Relaxation rate of a birth–death process with saturable gain

A count n = 0, 1, 2, … rises by one at rate b(n) = 16n/(n + 5) + (n + 1)/(n + 2) (saturating self-activation + saturable gain) and falls by one at rate d(n) = 4n (decay). Bound the generator's gap Δ, with no cut-off on n.

Bounds are rounded outwards (lower ones down, upper ones up), and the constant B in Hardy's inequality is rounded up. Percentages come from the printed bounds.

For any observable f, the differences f(n+1) − f(n) decay under a tridiagonal matrix whose row n is −d(n), a(n) = b(n) + d(n+1), −b(n+1). Constants drop out, so its lowest level is Δ. A positive trial vector with successive ratios v(n) gives Chen's Barta-type bound Δ ≥ inf κ(n), κ = a(n) − d(n)/v(n−1) − b(n+1)v(n).
With v = 1, κ = (4n⁴ + 64n³ + 283n² + 453n + 210)/[(n + 5)(n + 6)(n + 2)(n + 3)], and runs 7/6, 169/84, 2.52, 257/90, 3.09, 3.25, …. Its least value is at n = 0, so Δ ≥ 7/6.

From π(n+1)/π(n) = b(n)/d(n+1), the equilibrium π runs 0.822, 0.103, 0.043, 0.019, 0.0081, 0.0032, …, with median 0. Hardy's inequality gives Δ ≥ 1/(4B), where B is the largest product of a tail's probability and the resistance Σ1/(πb) between it and the median. From the unrounded π, the largest is 0.178 × 2.43 for n ≥ 1. So Δ ≥ 1/(4 × 0.433) ≥ 0.577.

To force κ ≥ x, take p(n) = b(n+1)v(n) from the pivots p(n) = a(n) − x − b(n)d(n)/p(n−1):
n | b | d | a | p at x = 1.85, rounded down | at 1.86, up
0 | 0.5 | 0 | 4.5 | 2.65 | 2.64
1 | 10/3 | 4 | 34/3 | 4.451 | 4.423
2 | 149/28 | 8 | 485/28 | 5.906 | 5.837
3 | 6.8 | 12 | 22.8 | 7.133 | 6.961
4 | 143/18 | 16 | 503/18 | 8.274 | 7.824
5 | 62/7 | 20 | 230/7 | 9.597 | 8.357
6 | 845/88 | 24 | 3309/88 | 11.73 | 8.167
7 | 92/9 | 28 | 380/9 | – | 5.317
8 | 1397/130 | 32 | 6077/130 | – | −19.78
As p(6) ≥ b(7), continue with v = 1. Then κ(7 + j) − 1.85 ≥ (43j⁴ + 1892j³ + 29383j² + 193302j + 456600)/[20(j + 10)(j + 13)(j + 9)(j + 12)] ≥ 0, so Δ ≥ 1.85. The pivot −19.78 shows that a finite block has a level at or below 1.86, so Δ ≤ 1.86.

The same two tests, with x optimized:
pivots kept | tail v | Δ ≥ | Δ ≤ | width over the best upper bound | seconds
2 | 1 | 1.52 | 2.92 | 75% | 0.3
4 | 1 | 1.800 | 2.08 | 15% | 0.3
6 | 1 | 1.8503 | 1.896 | 2.5% | 0.3
7 | 1 | 1.8549 | 1.872 | 0.92% | 0.2
9 | 1 | 1.85683 | 1.8586 | 0.095% | 0.2
11 | 1 | 1.85698 | 1.85713 | 0.0081% | 0.3
13 | 1 | 1.85699 | 1.85701 | 0.0011% | 0.3

So 1.85699 ≤ Δ ≤ 1.85701, a width of 0.0011% of the upper bound. Hardy reaches 31% of that bound, and v = 1 reaches 63%. The test function n has ⟨b⟩/Var n ≈ 1.22/0.637, about 1.03 times that bound (uncertified).